Weighted clusters for the spin-1/2 XXZ model on the pendant-spin star lattice, J = (1, 1, 1), Δ = 3

Spins 1/2 sit on the infinite star lattice with one extra site hanging from every site. Its 2D cell has twelve sites (A1 to A6, B1 to B6), and A6(0,−1) is A6 shifted by (0,−1) cells. Each cell's 15 bonds form three symmetry classes:
class 1, J₁ = 1: A1–A2, A1–A4, A2–A4, A3–A5, A3–A6, A5–A6 (making triangles)
class 2, J₂ = 1: A1–A6(0,−1), A2–A3, A4–A5(−1,0) (making dimers)
class 3, J₃ = 1: A1–B3, A2–B1, A3–B2, A4–B4, A5–B5, A6–B6 (to the pendant sites, making dimers)
H = Σ J (SˣᵢSˣⱼ + SʸᵢSʸⱼ + Δ SᶻᵢSᶻⱼ) counts each bond once, with Δ = 3 and ħ = 1. Bound the ground-state energy per site, e.

Bounds are rounded outwards (lower ones down, upper ones up). Gaps and percentages come from the printed numbers.

Let t₁, t₂, t₃ be the means of ⟨SˣSˣ + SʸSʸ⟩ over each class and z₁, z₂, z₃ those of ⟨SᶻSᶻ⟩ over each class. Then e = 0.5 t₁ + 0.25 t₂ + 0.5 t₃ + 1.5 z₁ + 0.75 z₂ + 1.5 z₃. One bond splits by its total Sᶻ, with levels −1.25, −0.25, 0.75. Term by term, e ≥ −(5/4) × 1.25 = −1.5625.

Any state bounds e from above. These repeat a unit along the given cell vectors, perhaps with commuting or disjoint gates on top, so that interval arithmetic can evaluate them on the infinite lattice.
optimized unit | repeated by | e ≤
twelve unentangled spins | (1,0) (0,1) | −0.6875 + 10⁻⁶
twelve spins with 15 commuting gates exp(−iθSᶻSᶻ), one a bond, in local axes | (1,0) (0,1) | −0.7683
one 12-site cluster | (1,0) (0,1) | −0.7818
one 12-site cluster joined by two 4-site gates | (1,0) (0,1) | −0.7910

For Anderson's cluster bound, spread one cell's total couplings, 6 for t₁, 3 for t₂, 6 for t₃, 18 for z₁, 9 for z₂ and 18 for z₃, over the matching terms in a cluster, to make an operator W. Averaged over its symmetry copies, ⟨W⟩ = 12e in the ground state, so e ≥ λ/12 for its lowest eigenvalue λ. The weights can be tuned, and other terms added with weights that cancel over equivalent places, since neither changes that average. These are six of 48 clusters tried with tuned weights, each the best trade-off of bound and simplicity in its size range, except V, picked as a weaker contrast:
I, A1 with its four neighbours and one further site: A1, A6(0,−1), B3, B6(0,−1), A2, A4
II, a class-2 bond with its six neighbours: A1, A6(0,−1), B3, B6(0,−1), A2, A4, A3(0,−1), A5(0,−1)
III, a class-1 triangle with its six neighbours: A1, A2, A4, B1, B3, B4, A3, A5(−1,0), A6(0,−1)
IV, a class-1 triangle with its six neighbours and three further sites: A1, A2, A4, B1, B3, B4, A3, A5(−1,0), A6(0,−1), B2, B5(−1,0), B6(0,−1)
V, a class-2 bond with its six neighbours and four further sites: A1, A6(0,−1), B3, B6(0,−1), A2, A4, A3(0,−1), A5(0,−1), A3, A2(0,−1), A5(−1,0), A4(1,−1)
VI, A1 with its four neighbours and nine further sites: A1, A6(0,−1), B3, B6(0,−1), A2, A4, A3(0,−1), A5(0,−1), B1, B4, A3, A5(−1,0), B2, B5(−1,0)

The table has certified lower bounds on e, with the number of free weights in brackets. The gap is from a row's best bound to the best trial state's energy, relative to that energy's magnitude, 0.7910.
cluster | sites | bonds by class | equal weights | tuned weights | added pair terms | added four-site terms | gap | seconds
I | 6 | 3+1+2 | −0.9100 | −0.8166 (4) | −0.8157 (6) | −0.8157 (8) | 3.1% | 0.4
II | 8 | 6+1+2 | −0.9100 | −0.8156 (2) | none free | none free | 3.1% | 0.7
III | 9 | 3+3+3 | −0.8097 | none free | none free | none free | 2.4% | 0.2
IV | 12 | 3+3+6 | −0.8244 | −0.8080 (2) | −0.8054 (4) | not run | 1.8% | 2
V | 12 | 6+5+2 | −0.9694 | −0.8148 (4) | −0.8092 (10) | not run | 2.3% | 3
VI | 14 | 6+3+6 | −0.8529 | −0.8046 (14) | −0.8030 (58) | not run | 1.5% | 53
On VI, tuned weights close 78% of the gap from −0.8529 and added pair terms 2.6%.

Number the sites of III from 1 to 9. Equal weights put 2 for t₁ on 1–2, 1–3, 2–3; 1 for t₂ on 1–9, 2–7, 3–8; 2 for t₃ on 1–5, 2–4, 3–6; 6 for z₁ on 1–2, 1–3, 2–3; 3 for z₂ on 1–9, 2–7, 3–8; 6 for z₃ on 1–5, 2–4, 3–6. For total Sᶻ = 1/2, 3/2, 5/2, 7/2, 9/2, W's lowest levels are −9.7155, −8.9050, −5.6756, −0.3904, 11.2500. Interval Cholesky factorization proves W ≥ −9.7155, so e ≥ −0.8097.

The best lower bound is the table's entry for VI with added pair terms, whose certificate isn't printed. So −0.8030 ≤ e ≤ −0.7910, which is 0.1035 to 0.1155 below the unentangled state's −0.6875. Diagonalizing 12 sites with periods (1,0) (0,1) gives an uncertified −0.8053, which the lower bound rules out for the infinite lattice.
uncertified mean | optimum of cluster VI | best trial state | difference × coefficient in e
t₁ | −0.0508 | −0.0500 | 0.0004
t₂ | −0.0907 | −0.0874 | 0.0008
t₃ | −0.3015 | −0.2786 | 0.0115
z₁ | −0.0759 | −0.0750 | 0.0014
z₂ | −0.1737 | −0.1755 | −0.0014
z₃ | −0.2400 | −0.2406 | −0.0009
The last column adds up to 0.0118, which differs from cluster VI's gap of 0.0120 owing to rounding.

Retuning cluster IV, without added terms, at other values of Δ gives these bounds, beside some of its uncertified means:
Δ | e ≥ | z₁ | z₂ | z₃
0 | −0.3206 | −0.02 | −0.05 | −0.16
1 | −0.4470 | −0.05 | −0.08 | −0.21
2 | −0.6147 | −0.07 | −0.14 | −0.23
4 | −1.0144 | −0.08 | −0.20 | −0.24
5 | −1.2278 | −0.08 | −0.21 | −0.24
7 | −1.6659 | −0.08 | −0.23 | −0.25
Used as a trial state at another Δ, the original ground state has energy e + (0.5 z₁ + 0.25 z₂ + 0.5 z₃)(Δ − 3), which can't be below that row's bound. Since e ≤ −0.7910, Δ = 5 gives 0.5 z₁ + 0.25 z₂ + 0.5 z₃ ≥ (−1.2278 + 0.7910)/2 ≥ −0.219 and Δ = 2 gives 0.5 z₁ + 0.25 z₂ + 0.5 z₃ ≤ (−0.6147 + 0.7910)/(−1) ≤ −0.176.